A local average in the Blume–Capel model on the martini lattice

The infinite martini lattice has sites A, B, C and D in each cell (x,y). The bonds are A–B, A–C, A–D(0,−1), B–C, B–D(−1,0), C–D and their translates, where a bare letter means cell 0. Each site has a spin σ = +1, 0 or −1. The Boltzmann weight has a factor (5/3)^(σᵢσⱼ) for each bond and (1/2)^(σᵢ²) for each site. Bound ⟨σᵢ²⟩ on site D, averaged over the lattice's symmetries, in any periodic Gibbs state.

Bounds are rounded outwards (lower ones down, upper ones up), and the gaps between them come from the printed numbers.

Averaging over lattice symmetries and reversing all spins keeps a state Gibbs. In a Gibbs state any finite set of free sites has Boltzmann probabilities given its boundary (the Dobrushin–Lanford–Ruelle equations), but the boundary's distribution is unknown. So any quantity's average lies between its least and greatest conditional mean, and terms that average to zero by symmetry may be added to it first. The tables give these conditional means, with one boundary state for each distinct row of means, and in each ⟨X⟩ is the wanted average.

Let site 0 = D be free, with the boundary 1 = A(0,1), 2 = B(1,0), 3 = C. Take X = σ₀².
boundary | odds +:0:− | X
+++ | 15625:6750:729 | 0.70784
++0 | 625:450:81 | 353/578
++− | 25:30:9 | 17/32
+0− | 1:2:1 | 1/2
X is least at +0−, so ⟨X⟩ ≥ 1/2. X is greatest at +++, so ⟨X⟩ ≤ 0.7079.

Let sites 0 = D(0,−1) and 1 = A be free, with the boundary 2 = B(1,−1), 3 = C(0,−1), 4 = B, 5 = C. Take X = σ₀², Y = σ₀σ₁ and V = (σ₀σ₂ + σ₀σ₃)/2. By symmetry ⟨Y⟩ = ⟨V⟩.
boundary | X | Y | V | X + (1/18)(Y − V) | X + (1/3)(Y − V)
++++ | 0.667 | 0.385 | 0.567 | 0.657 | 0.606
+++0 | 0.648 | 100/361 | 0.529 | 0.634 | 0.564
+++− | 0.626 | 0.156 | 0.482 | 0.608 | 0.517
++0− | 0.603 | 36/889 | 0.431 | 0.581 | 0.473
++−− | 0.582 | −0.056 | 0.382 | 0.558 | 0.436
+0++ | 208/361 | 100/361 | 0.1825 | 0.581 | 0.6077
+0+0 | 185/329 | 68/329 | 52/329 | 0.565 | 0.579
+0+− | 272/497 | 68/497 | 64/497 | 0.548 | 0.550
+00− | 457/857 | 68/857 | 84/857 | 0.532 | 0.527
+0−− | 464/889 | 36/889 | 1056/15113 | 3370/6477 | 0.512
+−++ | 0.5196 | 0.1565 | 0 | 0.528 | 0.572
+−+0 | 257/497 | 68/497 | 0 | 0.525 | 0.563
+−+− | 16/31 | 4/31 | 0 | 0.523 | 0.559
X + (1/18)(Y − V) is least at +0−−, so ⟨X⟩ ≥ 3370/6477. X + (1/3)(Y − V) is greatest at +0++, so ⟨X⟩ ≤ 0.6077.

Using every such identity gives a linear program for the boundary states' probabilities. Each row below adds one set of free sites, which replaces any that it contains. Gaps are relative to |⟨σᵢ²⟩ − 2/3|, the distance from random states, which is 0.114 at the last row's midpoint.
region added | unknowns | ⟨σᵢ²⟩ ≥ | ⟨σᵢ²⟩ ≤ | gap | time
each single site | 16 | 0.500 | 0.615 | 101% | 0.01 s
A, B | 16 | 0.528 | 0.583 | 48% | <0.01 s
D(0,−1), A | 35 | 0.531 | 0.582 | 45% | 0.01 s
A, B, C | 31 | 0.536 | 0.582 | 40% | 0.01 s
D(−1,0), A, B | 47 | 0.544 | 0.562 | 16% | 0.02 s
D(−1,0), A, B, C | 25 | 0.545 | 0.562 | 15% | 0.02 s
D(0,−1), D(−1,0), A, B, C | 70 | 0.5491 | 0.5566 | 6.6% | 0.1 s
D(0,−1), A(1,−1), B(1,−1), A, B, C | 192 | 0.5508 | 0.5538 | 2.6% | 2 s
D(0,−1), A(1,−1), B(1,−1), C(1,−1), A, B, C | 140 | 0.5509 | 0.5538 | 2.5% | 2 s

In row 6, the range is [0.517, 0.642] from one region and its own symmetries alone, [0.517, 0.587] with identities between single sites and [0.545, 0.562] with those between pairs. Using translations as the only lattice symmetry gives [0.541, 0.570]. With the weight (5/3)^(σᵢσⱼ) changed to w^(σᵢσⱼ), row 6 gives [0.506, 0.507] at w = 6/5, [0.515, 0.517] at w = 4/3, [0.625, 0.769] at w = 5/2 and [0.722, 0.956] at w = 4.